How much frustration a ferromagnet on a five-coordinated tetragonal net survives, J = (J₁, −0.5, −1)

Spins 1/2 sit on an infinite five-coordinated tetragonal net. Its 3D cell has four sites (A1 to A4), and A4(0,1,1) is A4 shifted by (0,1,1) cells. Each cell's ten bonds form three symmetry classes:
class 1, J₁ > 0: A1–A4, A1–A4(0,1,1), A2–A3(0,1,0), A2–A3(0,0,1) (making chains)
class 2, J₂ = −0.5: A1–A2, A1–A3(1,0,1), A2–A4(−1,1,0), A3–A4 (making chains)
class 3, J₃ = −1: A1–A4(0,0,1), A2–A3 (making dimers)
H = Σ J Sᵢ·Sⱼ counts each bond once, with ħ = 1. Bound J₁*, the largest J₁ at which the fully polarized state is a ground state.

Bounds are rounded outwards (lower ones down, upper ones up), and a tiny safety margin can shift even round values. Gaps come from the printed bounds.

Let p₁, p₂, p₃ average the singlet projector Π = 1/4 − S·S by class. A cell's energy exceeds the polarized state's by −4J₁p₁ + 2p₂ + 2p₃. Three spins obey aΠ₁₂ + bΠ₂₃ ≥ Π₁₃/(1/a + 1/b) for a, b > 0, like conductances in series. The path A1–A2–A3–A4 spans a class-1 bond. Sharing each ferromagnetic coupling among that path's symmetry copies gives 1/4 to each of its two class-2 bonds and 1/2 to its one class-3 bond. So J₁* ≥ 1/(2 × 4 + 2) = 1/10.

To test magnons of long wavelength, tilt the spins by small angles proportional to u = 0, 0, −1, −1 on A1, A2, A3, A4, growing by 5, 10 and 0 per cell along the axes. A bond's Π is then proportional to (Δu)², and by class Σ(Δu)² is 2 × 1² + 2 × 9² = 164, 2 × 4² = 32 and 2 × 1² = 2. So J₁* ≤ (0.5 × 32 + 2)/164 = 9/82 < 0.110.

A search for compact bound states of two, three or four magnons found none that beats one magnon.

Spread the coefficients of −4J₁p₁ + 2p₂ + 2p₃ over a cluster to make an operator W, perhaps with added terms whose weights cancel over equivalent places. If W ≥ 0, then summing its symmetry copies shows that no state lies below the polarized one, so J₁* ≥ J₁. Here are three of 44 clusters tried with tuned weights, each the best trade-off of bound and simplicity in its size range:
I, a square: A1, A2, A3, A4
II, A1 with four of its five neighbours and two further sites: A1, A2, A3(1,0,1), A4, A4(0,1,1), A3, A2(1,0,1)
III, a hexagon with five of its 17 neighbours: A1, A2, A3(0,1,0), A4(0,1,0), A1(0,0,−1), A4, A3, A2(0,0,−1), A2(1,0,0), A3(1,0,0), A2(1,−1,0)
The table has the best J₁ at which a search by Newton's method certified each, to 0.001, with the number of free weights in brackets.
cluster | sites | equal weights | tuned weights | added pair terms | added four-site terms | gap relative to 0.110 | seconds
I | 4 | 0.099 | none free | none free | none free | 10% | <0.1
II | 7 | 0.099 | 0.099 (1) | 0.099 (2) | none free | 10% | 0.1
III | 11 | 0.044 | 0.103 (12) | 0.109 (39) | not run | 0.91% | 5

At J₁ = 0.1, number the sites of III from 1 to 11 and share out these weights evenly:
Π, class 1, total −0.4: −0.05 over 1–6; 0.02 over 2–3; −0.08 over 4–5; −0.14 over 7–8; −0.15 over 10–11
Π, class 2, total 2: 0.13 over 1–2; 0.05 over 3–4; 0.16 over 4–9; 0.34 over 5–8; 0.52 over 5–10; 0.43 over 6–7; 0.37 over 6–11
Π, class 3, total 2: 0.24 over 2–7; 1.39 over 5–6; 0.37 over 9–10
Interval Cholesky factorization proves W ≥ 0.0015 outside the polarized multiplet, where it vanishes, so J₁* ≥ 0.1. The table's 0.103 comes from a separate certificate at that J₁, with the weights tuned to seven decimals.

The best lower bound is the table's entry for III with added pair terms, whose certificate isn't printed. So 0.109 ≤ J₁* ≤ 0.110. The two sides are only 0.001 apart.